Boundary terms in a cluster bound for the Hubbard model with correlated hopping on a chain with hexagons and five sites per cell at n = 7/10

Spin-½ electrons move on an infinite one-dimensional lattice with sites A, B, C, D and E in each cell. Each cell's bonds, with the far end's cell offset in brackets, are of four types:
  α: A–E, C–E
  β: B–D
  γ: D–E
  δ: B–E(1), E–B(1)
Coordination numbers are 1 for A and C, 3 for B, 2 for D, and 5 for E.

  H = Σ_bonds [−t T_ij + κ(X_ij + X_ji)] + Σ_sites U d_i,

with T_ij = Σ_σ (c†_iσ c_jσ + h.c.), n_i = n_i↑ + n_i↓, d_i = n_i↑ n_i↓ and X_ij = Σ_σ (c†_iσ c_jσ + h.c.) n_i,−σ. Here t = 1, κ = 0.2 and U = 3. There are n = 7/10 electrons per site, or 7/2 per cell, and e is the ground-state energy per site.

Take the cluster A0 E0 B1 D1 E1 E2, with sites numbered 1 to 6 in that order. Sites are named by position, so B1 is site B of cell 1. Which equalities between the means of equivalent operators raise its lower bound on e most, starting from equal weights?

Bounds are rounded outwards (lower ones down, upper ones up), and a tiny safety margin can shift even round values. Gaps and percentages come from the printed numbers.

Averaging a ground state over the lattice's symmetries keeps its energy and gives equivalent terms equal means. The equivalent sites are A ~ C. So if a cluster operator h has the same total coefficient, for each type of term, as one cell of H − μ Σ n_i, then 5e − 3.5μ = ⟨h⟩, which is at least the lowest level λ of h over all sectors of particle number and Sᶻ. Each bound has its own best μ, and a cluster's means refer to a mixture of the lowest states of h with the right density. The cluster has the bonds α 12, β 34, γ 45, δ 23 36. Equal weights give
  h = −2 T_12 − (T_23 + T_34 + T_36 + T_45) + 6 d_1 + 3(d_3 + d_4) + (d_2 + d_5 + d_6) + 0.4(X_12 + X_21) + 0.2(X_23 + X_32 + X_34 + X_36 + X_43 + X_45 + X_54 + X_63) − μ[2 n_1 + (n_3 + n_4) + (1/3)(n_2 + n_5 + n_6)],
and e ≥ −1.0390 at μ ≈ 0.11. The largest sector has 400 states. Some of the means that should agree are (uncertified)
  d_2 0.227, d_5 0.075, d_6 0.031;
  T_23 0.839, T_36 1.007;
  X_32 0.213, X_36 0.254;
  X_23 0.393, X_63 0.210;
  n_2 1.044, n_5 0.750, n_6 0.626.

Upper bounds come from trial states. Uncorrelated sites, filled at random so as to minimize just the on-site terms, have energy 0. A Hartree–Fock state in a doubled cell (local spins up to 0.38, a net spin of 0.05 per site, densities that differ by up to 0.08 on equivalent sites) gives e ≤ −0.6612. Matrix-product states of bond dimension 16, 40 and 100 give e ≤ −0.7035, −0.7243 and −0.7308, the last with Sᶻ = 1/2 per cell. A gap is the distance from a lower bound to −0.7308, relative to the energy 0.7308 gained over the uncorrelated sites.

If operators F and G are equivalent in the lattice, a multiple of F − G may be added to h, and the best one forces ⟨F⟩ = ⟨G⟩. We write S_i for the spin at i, Y_ij = Σ_σ (c†_iσ c_jσ + h.c.)(n_i,−σ − n_j,−σ)², S_ij = ½ c†_i σ c_j + h.c. (σ being the Pauli matrices) and R_kij = c†_k↑ c†_k↓ (c_i↓ c_j↑ + c_j↓ c_i↑) + h.c. For the five types of operator whose means disagree most, among simple ones on up to three orbitals, imposing just the most violated relation gives
  T_56 − T_25, with mean 0.814: e ≥ −1.0292;
  n_2 T_46 − n_6 T_24, with mean 0.715: e ≥ −1.0264;
  T_46 − T_24, with mean 0.696: e ≥ −1.0271;
  n_2 T_56 − n_6 T_25, with mean 0.692: e ≥ −1.0292;
  n_2 T_45 − n_6 T_45, with mean 0.546: e ≥ −1.0240.
Each step below makes such trials and keeps the best, reoptimizing all coefficients. An arrow is a translation, and ~ another symmetry.
step | F | G | their sites | ⟨F⟩, ⟨G⟩ before | both after | lower bound | its rise as a share of the starting gap
1 | n_2 T_45 | n_6 T_45 | E0 D1 E1 ~ E2 D1 E1 | 1.292, 0.746 | 1.130 | −1.0240 | 4.9%
2 | n_5 T_46 | n_5 T_24 | E1 D1 E2 ~ E1 E0 D1 | 0.366, 0.084 | 0.205 | −1.0213 | 0.9%
3 | d_2 T_36 | d_6 T_23 | E0 B1 E2 ~ E2 E0 B1 | 0.148, 0.017 | 0.096 | −1.0059 | 5.0%
4 | n_4 T_56 | n_4 T_25 | D1 E1 E2 ~ D1 E0 E1 | −0.034, −0.277 | −0.193 | −1.0046 | 0.4%
5 | S_2·S_36 | S_6·S_23 | E0 B1 E2 ~ E2 E0 B1 | −0.080, −0.159 | −0.110 | −1.0015 | 1.0%
6 | X_23 | X_63 | E0 B1 ~ E2 B1 | 0.373, 0.304 | 0.356 | −1.0010 | 0.2%
7 | T_36 | T_23 | B1 E2 ~ E0 B1 | 0.988, 0.909 | 0.948 | −1.0001 | 0.3%
8 | n_6 T_23 | n_2 T_36 | E2 E0 B1 ~ E0 B1 E2 | 0.785, 0.711 | 0.674 | −0.9983 | 0.6%
9 | R_623 | R_236 | E2 E0 B1 ~ E0 B1 E2 | 0.128, 0.081 | 0.088 | −0.9977 | 0.2%
10 | X_26 | X_62 | E0 E2 ~ E2 E0 | 0.192, 0.159 | 0.182 | −0.9973 | 0.1%
11 | n_2 n_4 n_5 | n_4 n_5 n_6 | E0 D1 E1 ~ D1 E1 E2 | 0.383, 0.354 | 0.377 | −0.9970 | 0.1%
12 | Y_36 | Y_23 | B1 E2 ~ E0 B1 | 0.535, 0.510 | 0.519 | −0.9967 | 0.1%

At step 3 the largest mismatch, 0.157 between n_2 T_56 and n_6 T_25, would have gained 0.0004, against 0.0154 for the one kept. Steps 1, 2, 3, 4, 5, 8, 9, 10, 11 and 12 bring in operators that h did not contain. Rounded to three decimals, the final certificate, at μ = 0.019, adds to h
  0.074(n_2 T_45 − n_6 T_45) + 0.115(n_5 T_46 − n_5 T_24) + 0.716(d_2 T_36 − d_6 T_23) + 0.088(n_4 T_56 − n_4 T_25) + 0.188(S_2·S_36 − S_6·S_23) + 0.345(X_23 − X_63) + 0.297(T_36 − T_23) + 0.266(n_6 T_23 − n_2 T_36) + 0.209(R_623 − R_236) + 0.12(X_26 − X_62) + 0.119(n_2 n_4 n_5 − n_4 n_5 n_6) + 0.116(Y_36 − Y_23).
With 0, 1, 2, … electrons the lowest levels are about 0.00, −2.53, −4.26, −5.047, −5.050, −5.050, −5.049, −3.71, −2.10, 1.02, 4.52, 8.54, 14.81. The proved minimum gives e ≥ [−5.0500 + 0.019 × 3.5]/5 = −0.9967.

Optimizing the weights of H's terms imposes 7 relations and gives −1.0042. Whole families, with P_ij = c†_i↑ c†_i↓ c_j↓ c_j↑ + h.c., add to that:
family | more relations | lower bound | share of that gap closed
+ R_kij | 12 | −0.9956 | 3.1%
+ X_ij | 6 | −0.9972 | 2.6%
+ S_k·S_ij | 12 | −0.9973 | 2.5%
+ n_k T_ij | 12 | −0.9977 | 2.4%
+ T_ij | 2 | −0.9987 | 2.0%
+ n_k S_i·S_j | 12 | −0.9990 | 1.9%
+ Y_ij | 3 | −1.0001 | 1.5%
+ d_k T_ij | 12 | −1.0002 | 1.5%
+ d_k S_i·S_j | 12 | −1.0015 | 1.0%
+ S_i·S_j | 3 | −1.0024 | 0.7%
+ P_ij | 3 | −1.0026 | 0.6%
+ n_i d_j | 8 | −1.0035 | 0.3%
+ n_k n_i n_j | 3 | −1.0036 | 0.2%
+ n_i n_j | 3 | −1.0038 | 0.1%
+ d_i d_j | 3 | −1.0039 | 0.1%
+ the families on up to two orbitals together | 31 | −0.9949 | 3.4%
+ the families on up to three orbitals together | 106 | −0.9925 | 4.3%
The first eight families' largest mismatches at the optimized weights are R_546 0.190 against R_524 −0.141; X_56 0.150 against X_25 −0.200; S_5·S_24 0.150 against S_5·S_46 −0.137; n_2 T_56 0.311 against n_6 T_25 −0.427; T_56 0.340 against T_25 −0.486; n_6 S_2·S_4 −0.011 against n_2 S_4·S_6 −0.057; Y_56 0.130 against Y_25 −0.232; d_2 T_56 0.053 against d_6 T_25 −0.065.
The last row took 4 s from a warm start, and the twelve chosen relations reach 91% of its gain over their starting point.

The gap 0.2617 of the best bound splits among the terms of H by the difference of their uncertified means:
term | coefficient per site | mean in the bound | in the best trial state | part of the gap
d_i on A and C | 1.2 | 0.024 | 0.012 | −0.014
d_i on D | 0.6 | 0.050 | 0.030 | −0.012
d_i on E | 0.6 | 0.130 | 0.081 | −0.029
T_ij on α bonds | −0.4 | 1.302 | 0.889 | 0.165
X_ij on α bonds with i on A and C | 0.08 | 0.260 | 0.145 | −0.009
X_ij on α bonds with i on E | 0.08 | 0.584 | 0.306 | −0.022
T_ij on β bonds | −0.2 | 0.739 | 0.975 | −0.047
T_ij on γ bonds | −0.2 | 1.377 | 0.672 | 0.141
X_ij on γ bonds with i on D | 0.04 | 0.374 | 0.155 | −0.009
X_ij on γ bonds with i on E | 0.04 | 0.603 | 0.212 | −0.016
T_ij on δ bonds | −0.4 | 0.960 | 0.619 | 0.136
X_ij on δ bonds with i on B | 0.08 | 0.236 | 0.153 | −0.007
X_ij on δ bonds with i on E | 0.08 | 0.378 | 0.193 | −0.015
Three smaller terms, not listed, make up −0.000008.

Result: −0.9925 ≤ e ≤ −0.7308, a gap of 36%. The lower bound comes from adding the families on up to three orbitals together, by a separate certificate that is not shown. The best mean-field energy found, −0.6612, is too high by 0.0696 to 0.3313.